Making a bootstrap see the offset charge of a loop of three Josephson junctions

Superconducting islands 1 and 2 and the ground, 0, are joined by the junctions 1–0, 1–2 and 2–0 (area 0.5). A junction of the default area, 1, has capacitance C and Josephson energy 0.5, in units of e²/2C. A further capacitance 2C joins 1–2. H = 4(n − g)ᵀc⁻¹(n − g) + V, where c is the capacitance matrix in units of C, nⱼ = −i ∂/∂φⱼ counts Cooper pairs, with no cut-off, the offset charges are g = (0.5, 0.25), and
  V = −0.5 cos φ₁ − 0.25 cos φ₂ − 0.5 cos(φ₁ − φ₂).
Bound the ground energy E₀.

Bounds, including those on the charging energy, ε and the shift, are rounded outwards (lower ones down, upper ones up). Gaps and percentages come from the printed numbers.

Here c = [4, −3; −3, 3.5], so the charging energy at g = 0 is 2.8n₁² + 4.8n₁n₂ + 3.2n₂². With the offsets it is 2.8n₁² + 4.8n₁n₂ + 3.2n₂² − 4n₁ − 4n₂ + 1.5. With uⱼ = exp(iφⱼ), n − g has the same commutators as n, so squares alone can't prove more than the ground energy at g = 0. But charges are integers, which makes each of these products P nonnegative:
  n₁(n₁ − 1), n₂(n₂ − 1), (n₁ + n₂)(n₁ + n₂ − 1), (n₁ − n₂)(n₁ − n₂ − 1)

Subtracting
  0.2n₁(n₁ − 1) + 0.1n₂(n₂ − 1) + 0.9(n₁ + n₂)(n₁ + n₂ − 1)
leaves the charging energy 1.7n₁² + 3n₁n₂ + 2.2n₂² − 2.9n₁ − 3n₂ + 1.5, which is at least 0.2077 for all real n. Its offset can only raise the energy, so E₀ ≥ 0.2077 + min ε, where ε is the local energy of any exp F under 1.7n₁² + 3n₁n₂ + 2.2n₂² + V. Take
  F = 0.24 cos φ₁ + 0.1 cos φ₂ + 0.41 cos(φ₁ − φ₂)
  ∂₁F = −0.24 sin φ₁ − 0.41 sin(φ₁ − φ₂)
  ∂₂F = −0.1 sin φ₂ + 0.41 sin(φ₁ − φ₂)
  ε = −0.135605 − 0.1207 cos φ₁ − 0.04968 cos φ₂ + 0.04896 cos 2φ₁ + 0.036 cos(φ₁ + φ₂) − 0.167 cos(φ₁ − φ₂) + 0.011 cos 2φ₂ + 0.01968 cos(2φ₁ − φ₂) + 0.0287 cos(φ₁ − 2φ₂) + 0.075645 cos(2φ₁ − 2φ₂)
A sum of squares proves ε ≥ −0.39, so E₀ ≥ −0.1823. On the charge states (0, 0), (0, 1), (1, −1), (1, 0), (2, −1),
  H = [1.5, −0.125, −0.25, −0.25, 0; −0.125, 0.7, 0, −0.25, 0; −0.25, 0, 2.7, −0.125, −0.25; −0.25, −0.25, −0.125, 0.3, −0.25; 0, 0, −0.25, −0.25, 2.3],
and the vector (0.23, 0.46, 0.08, 1, 0.12) gives E₀ ≤ 0.088.

Level L imposes ⟨O†O⟩ ≥ 0 on products of up to L of V's exponentials, or up to L − 1 and one charge, and ⟨O†PO⟩ ≥ 0 on products of up to L − 1. The duals are checked exactly. The gap is the distance to the best upper bound, relative to the shift E₀(g) − E₀(0) ≈ 0.218.

L | free moments | lower bound without P | with P | gap | seconds
1 | 20 | −0.29 | −0.16 | 0.96 | 0.03
2 | 98 | −0.1731 | 0.0415 | 0.033 | 0.4
3 | 248 | −0.16937 | 0.04851 | 5.5×10⁻⁴ | 10

A trial state with all |nⱼ| ≤ 15 gives E₀ ≤ 0.04863. At g = 0, the last bound without P and a similar trial state put E₀(0) in [−0.16937, −0.16924], so the shift lies in [0.21775, 0.21800]. At level 2 the heaviest term with P is about 1.2 O†PO, with P = (n₁ + n₂)(n₁ + n₂ − 1) and O ≈ 1 − 0.1u₁, rounded to tenths and without any smaller terms.

kept at level 2 (selected cases) | lower bound | part of the full gain
no P | −0.1731 | 0%
only ⟨P⟩ ≥ 0 | −0.0377 | 63.1%
only single islands' P | −0.0732 | 46.6%
only P = n₁(n₁ − 1) | −0.0749 | 45.8%
only P = n₂(n₂ − 1) | −0.1293 | 20.4%
only P = (n₁ + n₂)(n₁ + n₂ − 1) | −0.0279 | 67.7%
everything | 0.0415 | 100%

The last optimum without P has ⟨n⟩ = g, and its least ⟨P⟩ is ⟨(n₁ + n₂)(n₁ + n₂ − 1)⟩ = −0.16, which no integer charge allows.

As the first offset varies, with the products P shifted to follow it:

g₁ | E₀, from level 2 and a trial state
0 | [−0.0070, 0.0002]
0.2 | [0.237, 0.249]
0.4 | [0.1699, 0.1773]
0.6 | [−0.0589, −0.0523]
0.8 | [−0.1276, −0.1213]